Partition function of an Ising spin glass on a small-world ring

Spins σ = ±1 on sites a to l have H = −ΣJσσ′ over 16 bonds.
J = 1: ai, gh, hi, il
J = −1: ab, fg, jk
J = 3: de
J = −3: ae, al, bc, cd, dj, ef, ij, kl
Bound ln Z at kT = 4.

Bounds are rounded outwards (lower ones down, upper ones up), and the gaps between them come from the printed numbers.

As a trial state, keep only the tree ae, al, bc, cd, de, dj, ef, gh, hi, ij, kl. Correlations multiply along it, with t₁ = tanh(1/4) = 0.2449 and t₃ = tanh(3/4) = 0.6351, so the other bonds' J⟨σσ⟩ are: ab via edc, t₃⁴; ai via edj, −t₃⁴; fg via edjih, t₁²t₃⁴; il via jdea, t₃⁵; jk via deal, −t₃⁵. Gibbs–Bogoliubov adds (t₁²t₃⁴)/T to 12 ln 2 + 9 ln cosh(3/4) + 2 ln cosh(1/4), so ln Z ≥ 10.706. Retuning the tree's correlations gives 10.710, with bc moving most, to −0.68.

If a random tree contains each bond with probability ρ, then H is the mean of tree models with couplings J/ρ, and convexity bounds ln Z from above. With the two trees
ab, al, bc, de, dj, ef, fg, hi, ij, il, kl
ae, ai, al, bc, cd, de, ef, fg, gh, ij, jk
equally likely, ln Z ≤ 12 ln 2 + 3 ln cosh(1/2) + 2 ln cosh(3/2) + 5 ln cosh(3/4) + ln cosh(1/4) ≤ 11.712. Weighting all spanning trees by Π|J| makes ρ = |J| times the effective resistance: it runs from about 0.34 on ai to about 0.91 on ef. The unrounded values give 11.559.

Any n sites can hold Σρ ≤ n − 1, and within that limit the best ρ evens out |J|/ρ. Taking the densest part each time, and then contracting it, gives the bonds among a, b, c, d, e, i, j, k, l, with Σ|J| = 28 for eight tree bonds; then ef, with Σ|J| = 3 for one tree bond; then fg, gh, hi, with Σ|J| = 3 for two tree bonds. So ln Z ≤ 12 ln 2 + 8 ln cosh(7/8) + ln cosh(3/4) + 2 ln cosh(3/8) ≤ 11.451, whatever the signs.

Splitting Z by the relative signs of some spins merges them into one, which feels the sum of their fields. Each line bounds one branch's ln Z with its own best ρ, after any constant ΣJσσ′/T among the merged spins.
a = l: field −b − 3e + 2i − 3k; −3/4 + 11 ln 2 + 5 ln cosh(9/10) + 2 ln cosh(7/8) + ln cosh(3/4) + 2 ln cosh(3/8) ≤ 9.7537
a = −l: field −b − 3e + 3k; 3/4 + 11 ln 2 + 6 ln cosh(5/6) + 2 ln cosh(3/4) + 2 ln cosh(3/8) ≤ 10.9078
a = l = f: field −b − 6e − g + 2i − 3k; −3/4 + 10 ln 2 + ln cosh(3/2) + 4 ln cosh(15/16) + 2 ln cosh(7/8) + 2 ln cosh(3/8) ≤ 9.407
a = l = −f: field −b + g + 2i − 3k; −3/4 + 10 ln 2 + 6 ln cosh(19/24) + ln cosh(3/4) + 2 ln cosh(3/8) ≤ 8.289
a = −l = f: field −b − 6e − g + 3k; 3/4 + 10 ln 2 + ln cosh(3/2) + 5 ln cosh(17/20) + ln cosh(3/4) + 2 ln cosh(3/8) ≤ 10.556
a = −l = −f: field −b + g + 3k; 3/4 + 10 ln 2 + 6 ln cosh(3/4) + ln cosh(1/2) + 2 ln cosh(3/8) ≤ 9.489
The table sums Z over these branches and those of further splits, giving each its own retuned tree for the lower bound. The spins are picked greedily for the upper bound, in an untimed search. Gaps are relative to ln Z − 12 ln 2, which by enumeration is 2.485.
spins merged | ln Z ≥ | ln Z ≤ | gap | time
al | 10.712 | 11.182 | 19% | 0.1 s
alf | 10.726 | 11.124 | 16% | 0.2 s
alfk | 10.734 | 11.128 | 16% | 0.3 s
alfkd | 10.754 | 11.032 | 11% | 0.5 s
alfkdb | 10.764 | 10.931 | 6.7% | 0.9 s
alfkdbj | 10.773 | 10.846 | 2.9% | 1 s
alfkdbjh | 10.803 | 10.804 | 0.040% | 0.2 s

Of one ring of 3 bonds, that one is frustrated; of one ring of 4 bonds, that one is frustrated. Enumeration gives the levels −30 (×2), −26 (×8), −24 (×10), −22 (×28), … and ln Z = 10.803. Bethe's choice ρ = 1 gives 10.859, which the bounds already show to be too high. At other temperatures, without branching, ln Z is bounded as follows.
T | tree ≥ | exact | reweighted ≤
16 | 8.47 | 8.49 | 8.54
8 | 8.95 | 8.98 | 9.17
2 | 16.39 | 16.52 | 18.39
1 | 30.75 | 30.78 | 34.81